Nine protons in the 0h11/2 shell with a 1/r repulsion: bounds on the lowest I = 15/2 level

Nine protons occupy one j = 11/2 orbit, a finite basis of 12 states. In MeV,
H = 2 n₀ + 1.75 n₂ + 1.58 n₄ + 1.48 n₆ + 1.44 n₈ + 1.48 n₁₀,
where n_J counts the pairs of angular momentum J = 0, 2, …, 10. The pair energies are the matrix elements of 1/r between oscillator orbitals, scaled and rounded. Bound E, the lowest of the two levels with total spin I = 15/2.

Bounds are rounded outwards (lower ones down, upper ones up). Gaps and percentages come from the printed numbers.

⟨H⟩ depends only on the mean n_J ≥ 0, so minimizing it under any conditions that every state obeys bounds E from below. There are 9·8/2 = 36 pairs, so E ≥ 36·1.44 = 51.84. Written as a sum over pairs, I² fixes X = 6 n₂ + 20 n₄ + 42 n₆ + 72 n₈ + 110 n₁₀ at I(I + 1) + 9·7·j(j + 1) = 255/4 + 9009/4 = 2316. These sum rules give 52.2080, at n₆ = 46/5 and n₈ = 134/5.

The square of the rank-k multipole operator (k = 2, …, 11) can't be negative. Recoupled into pairs, it is G_k = 9 + 2 Σ R_k(J) n_J ≥ 0, with R_k(J) = −12{11/2 11/2 J; 11/2 11/2 k} (a 6j symbol). The three holes form pairs too. In a channel of w = 2J + 1 states, reordering the operators counts h_J = n_J + w(1 − 2·9/12) ≥ 0 of them, so n₀ ≥ 1/2, n₂ ≥ 5/2, n₄ ≥ 9/2, n₆ ≥ 13/2, n₈ ≥ 17/2 and n₁₀ ≥ 21/2. With v particles unpaired (the seniority), the quasi-spin Casimir gives n₀ = (9 − v)(5 − v)/24. Only v = 3 occurs here, so n₀ = 1/2.

Of these 17 inequalities the minimum violates nine. Each step imposes the violated one that raises the bound most. Only the closest runners-up are named, and bounds come from the unrounded minima.
1. G₂ = 9 + (10010 n₀ + 7562 n₂ + 2690 n₄ − 2590 n₆ − 5110 n₈ − 550 n₁₀)/5005 is −23.1 there. Imposing G₂ ≥ 0 gives E ≥ 53.6853, at n₄ ≈ 4.05, n₆ ≈ 18.81 and n₁₀ ≈ 13.13. In its place, n₁₀ ≥ 21/2 would give 53.1600, n₂ ≥ 5/2 would give 52.7630 and G₈ (which was −9.0) would give 52.7495.
2. G₄ = 9 + (6006 n₀ + 1614 n₂ − 2593 n₄ − 525 n₆ + 2373 n₈ − 2871 n₁₀)/3003 is −10.3 there. Imposing G₄ ≥ 0 gives E ≥ 53.9221, at n₄ = 189/16, n₆ ≈ 1.01, n₈ ≈ 13.48 and n₁₀ ≈ 9.70. In its place, n₂ ≥ 5/2 would give 53.9081, n₈ ≥ 17/2 would give 53.8346 and n₀ ≥ 1/2 would give 53.8286.
3. Imposing n₀ ≥ 1/2 gives E ≥ 54.0209, at n₀ = 1/2, n₄ = 147/16, n₆ ≈ 5.09, n₈ ≈ 10.94 and n₁₀ ≈ 10.28. In its place, n₂ ≥ 5/2 would give 54.0054.
4. Imposing n₂ ≥ 5/2 gives E ≥ 54.1042, at n₀ = 1/2, n₂ = 5/2, n₄ = 9/16, n₆ ≈ 16.47, n₈ ≈ 4.17 and n₁₀ ≈ 11.80. In its place, G₇ (which was −4.4) would give 54.0416.
5. Imposing n₄ ≥ 9/2 gives E ≥ 54.2244, at n₀ = 1/2, n₂ = 5/2, n₄ = 9/2, n₆ ≈ 7.43, n₈ = 837/76 and n₁₀ ≈ 10.05. In its place, G₈ (which was −3.5) would give 54.1923.
6. Imposing n₁₀ ≥ 21/2 gives E ≥ 54.2650, at n₀ = 1/2, n₂ = 5/2, n₄ = 9/2, n₆ = 8, n₈ = 10 and n₁₀ = 21/2.
Now all 17 hold, and G₂ and G₄ are no longer tight. The linear program's multipliers give a certificate, in which no term after the first is negative in this sector. Using Σ n_J = 36,
H = 10853/200 + (58/125) h₀ + (111/500) h₂ + (53/750) h₄ + (34/375) h₁₀ − (1/750) (X − 2316) ≥ 10853/200.
Leaving out one group at a time, the linear program falls to 53.9797 without the hole pairs, and can spare seniority, the even-rank G_k or the odd-rank G_k.

Trial states in this sector bound E from above. One of greatest G₂, with n_J ≈ 0.50, 3.40, 4.53, 7.20, 8.90, 11.47, gives E ≤ 54.5549. The best I = 15/2 vector in 7 determinants (10 ms), with n_J ≈ 0.50, 2.51, 4.71, 7.75, 9.91, 10.61, gives E ≤ 54.2926. The best vector's excess of 0.0276 MeV over 54.2650 comes from the certificate's terms (multiplier times value in the unrounded state), led by (53/750)·0.212 for h₄ (54%), (34/375)·0.113 for h₁₀ (37%) and (111/500)·0.0104 for h₂ (8%). The other 1% is rounding.

For O of the form a†a†a† (T1) or a†a†a (T2), the three-body terms of O†O + OO† ≥ 0 cancel, which leaves 28 matrix conditions on the n_J, of size ≤ 6. Step 6 violates one, namely T2 at rank 9/2. With all 28, a minimum (uncertified) has n_J ≈ 0.50, 2.50, 4.51, 7.99, 10.01, 10.50.
conditions | E ≥ | gap | time
sum rules | 52.2080 | 372% | <1 ms
linear program | 54.2650 | 4.9% | 1 ms
+ T1 | 54.2650 | 4.9% | 10 ms
+ T2 | 54.2655 | 4.8% | 40 ms
Gaps to the upper bound are shares of the 0.56 MeV spread of the pair energies. So 54.2655 ≤ E ≤ 54.2926 MeV, with the lower bound from the T2 row, whose own certificate isn't printed.

Adding ⟨H⟩ ≤ 54.3 and extremizing each n_J encloses its mean in the true lowest state.
J | linear program
0 | 0.50 to 0.50
2 | 2.50 to 2.66
4 | 4.50 to 5.00
6 | 7.14 to 8.49
8 | 9.12 to 10.37
10 | 10.50 to 10.89